Handy–Bessis bounds for the potential 1/r⁶ − 1/r + r² (four dimensions, ℓ = 2)

A particle in four dimensions has H = p² + V(r), with V = 1/r⁶ − 1/r + r² and ħ = 2m = 1. Its angular momentum is ℓ = 2. Bound the lowest level of this sector, E₀.

Bounds, including derived ones, are rounded outwards (lower ones down, upper ones up). Widths come from the printed numbers.

The reduced radial function u obeys −u″ + Uu = Eu, with U = r⁻⁶ + 8.75r⁻² − r⁻¹ + r², and vanishes at the origin faster than any power. The lowest state has no node, so μₜ = ∫rᵗu dr are the moments of a positive measure. For a test function h, (H − E)h = R with
  R = −h″ + (r² − r⁻¹ + 8.75r⁻² + r⁻⁶ − E)h.
At E = E₀, ∫Ru dr = 0. Taking h = rᵗ for any integer t gives
  μₜ₊₂ − Eμₜ − μₜ₋₁ − 0.25(2t + 5)(2t − 7)μₜ₋₂ + μₜ₋₆ = 0
With μ₀ = 1, in terms of E, μ₁, μ₋₁, μ₂, μ₋₂, μ₃, μ₋₃ and μ₋₄,
  μ₋₆ = E + μ₋₁ − μ₂ − 8.75μ₋₂
  μ₋₇ = −μ₁ + Eμ₋₁ + μ₋₂ − 6.75μ₋₃
  μ₋₅ = 1 + Eμ₁ − 8.75μ₋₁ − μ₃
  μ₋₈ = −1 + Eμ₋₂ + μ₋₃ − 2.75μ₋₄

Their Hankel matrix must be positive, also when weighted by r. Where that fails, some h has R > 0, which the integral above forbids at E₀. At E = 6.4,
  h = r³ − 9r² + 25r − 20 + 6r⁻¹
  h″ = 6r − 18 + 12r⁻³
  R = r⁵ − 9r⁴ + 18.6r³ + 36.6r² − 142.25r + 42.25 + 200.35r⁻¹ − 181r⁻² + 41.5r⁻³ − 9r⁻⁴ + 25r⁻⁵ − 20r⁻⁶ + 6r⁻⁷
R is positive for r > 0, with minimum 0.19 at r ≈ 1.77. As h > 0 too, the local energy E + R/h exceeds E, and E₀ > 6.4 (Barta).
At E = 10,
  h = r⁴ − 16r³ + 93r² − 233r + 245 − 113r⁻¹ + 20r⁻²
  h″ = 12r² − 96r + 186 − 226r⁻³ + 120r⁻⁴
  R = r⁶ − 16r⁵ + 83r⁴ − 74r³ − 672.25r² + 2080r − 1569.25 − 1153.75r⁻¹ + 2057.75r⁻² − 798.75r⁻³ + 148r⁻⁴ − 233r⁻⁵ + 245r⁻⁶ − 113r⁻⁷ + 20r⁻⁸
R is positive for r > 0, with minimum 2.0 at r ≈ 3.05. Here h changes sign at r ≈ 0.823 and 3.29. Kept only where h < 0, so that hR < 0, the test function is a trial state of energy below E, so E₀ < 10.
At E = 8.2,
  h = r⁵ − 12r⁴ + 53r³ − 101r² + 73r − 11.8 − 6r⁻¹ + r⁻² + 0.5r⁻³
  h″ = 20r³ − 144r² + 318r − 202 − 12r⁻³ + 6r⁻⁴ + 6r⁻⁵
  R = r⁷ − 12r⁶ + 44.8r⁵ − 3.6r⁴ − 360.85r³ + 802.4r² − 357.85r − 656.99 + 701.25r⁻¹ − 117.45r⁻² + 7.4r⁻³ − 98.75r⁻⁴ + 71.375r⁻⁵ − 11.8r⁻⁶ − 6r⁻⁷ + r⁻⁸ + 0.5r⁻⁹
R is positive for r > 0, with minimum 0.024 at r ≈ 1.24. Here h changes sign at r ≈ 0.734 and 3.24, so E₀ < 8.2.
The table has the best bounds found as more moments are used, each with an exactly checked h. Diagonalization guides the search for E. The interval's width is relative to the first excitation energy in this sector, E₁ − E₀ ≈ 4.15.

moments | matrix size | E₀ | width | seconds
r⁻⁵ to r³ | 5 | ≥ 5.3 | — | 0.03
r⁻⁶ to r⁴ | 6 | ≥ 5.3 | — | 0.03
r⁻⁷ to r⁵ | 7 | ≥ 6.7 | — | 0.03
r⁻⁸ to r⁶ | 8 | [6.8, 9.2] | 0.58 | 0.04
r⁻⁹ to r⁷ | 9 | [7.12, 8.02] | 0.22 | 0.06
r⁻¹¹ to r⁹ | 11 | [7.48, 7.602] | 0.029 | 0.07
r⁻¹³ to r¹¹ | 13 | [7.557, 7.581] | 0.0058 | 0.1
r⁻¹⁵ to r¹³ | 15 | [7.5631, 7.5655] | 5.8×10⁻⁴ | 0.2
r⁻¹⁷ to r¹⁵ | 17 | [7.56373, 7.56414] | 9.9×10⁻⁵ | 0.3
r⁻²¹ to r¹⁹ | 21 | [7.5640555, 7.5640610] | 1.3×10⁻⁶ | 0.6

With moments from r⁻¹¹ to r⁹: without the matrix weighted by r, only E₀ ≥ 6.5 is found.

Let E* be the lowest level for ℓ = 3. With test functions h,
  R = −h″ + (r² − r⁻¹ + 15.75r⁻² + r⁻⁶ − E)h
  μₜ₊₂ − Eμₜ − μₜ₋₁ − 0.25(2t + 7)(2t − 9)μₜ₋₂ + μₜ₋₆ = 0
  μ₋₆ = E + μ₋₁ − μ₂ − 15.75μ₋₂
  μ₋₇ = −μ₁ + Eμ₋₁ + μ₋₂ − 13.75μ₋₃
  μ₋₅ = 1 + Eμ₁ − 15.75μ₋₁ − μ₃
At E = 8.3,
  h = r³ − 10r² + 30r − 24.3 + 7r⁻¹
  h″ = 6r − 20 + 14r⁻³
  R = r⁵ − 10r⁴ + 21.7r³ + 57.7r² − 222.25r + 34.19 + 438.7r⁻¹ − 389.725r⁻² + 97.25r⁻³ − 10r⁻⁴ + 30r⁻⁵ − 24.3r⁻⁶ + 7r⁻⁷
R is positive for r > 0, with minimum 0.13 at r ≈ 2.03. Also h > 0, so E* > 8.3.
At E = 13,
  h = r⁴ − 17r³ + 107r² − 300r + 367 − 196r⁻¹ + 40r⁻²
  h″ = 12r² − 102r + 214 − 392r⁻³ + 240r⁻⁴
  R = r⁶ − 17r⁵ + 94r⁴ − 80r³ − 1003.25r² + 3431.25r − 2959.75 − 2544r⁻¹ + 5457.25r⁻² − 2752r⁻³ + 497r⁻⁴ − 300r⁻⁵ + 367r⁻⁶ − 196r⁻⁷ + 40r⁻⁸
R is positive for r > 0, with minimum 2.1 at r ≈ 3.60. Here h changes sign at r ≈ 1.11 and 3.93, so E* < 13.
Moments from r⁻²¹ to r¹⁹ put E* in [9.5540527, 9.554064], and E* − E₀ in [1.9899917, 1.9900085].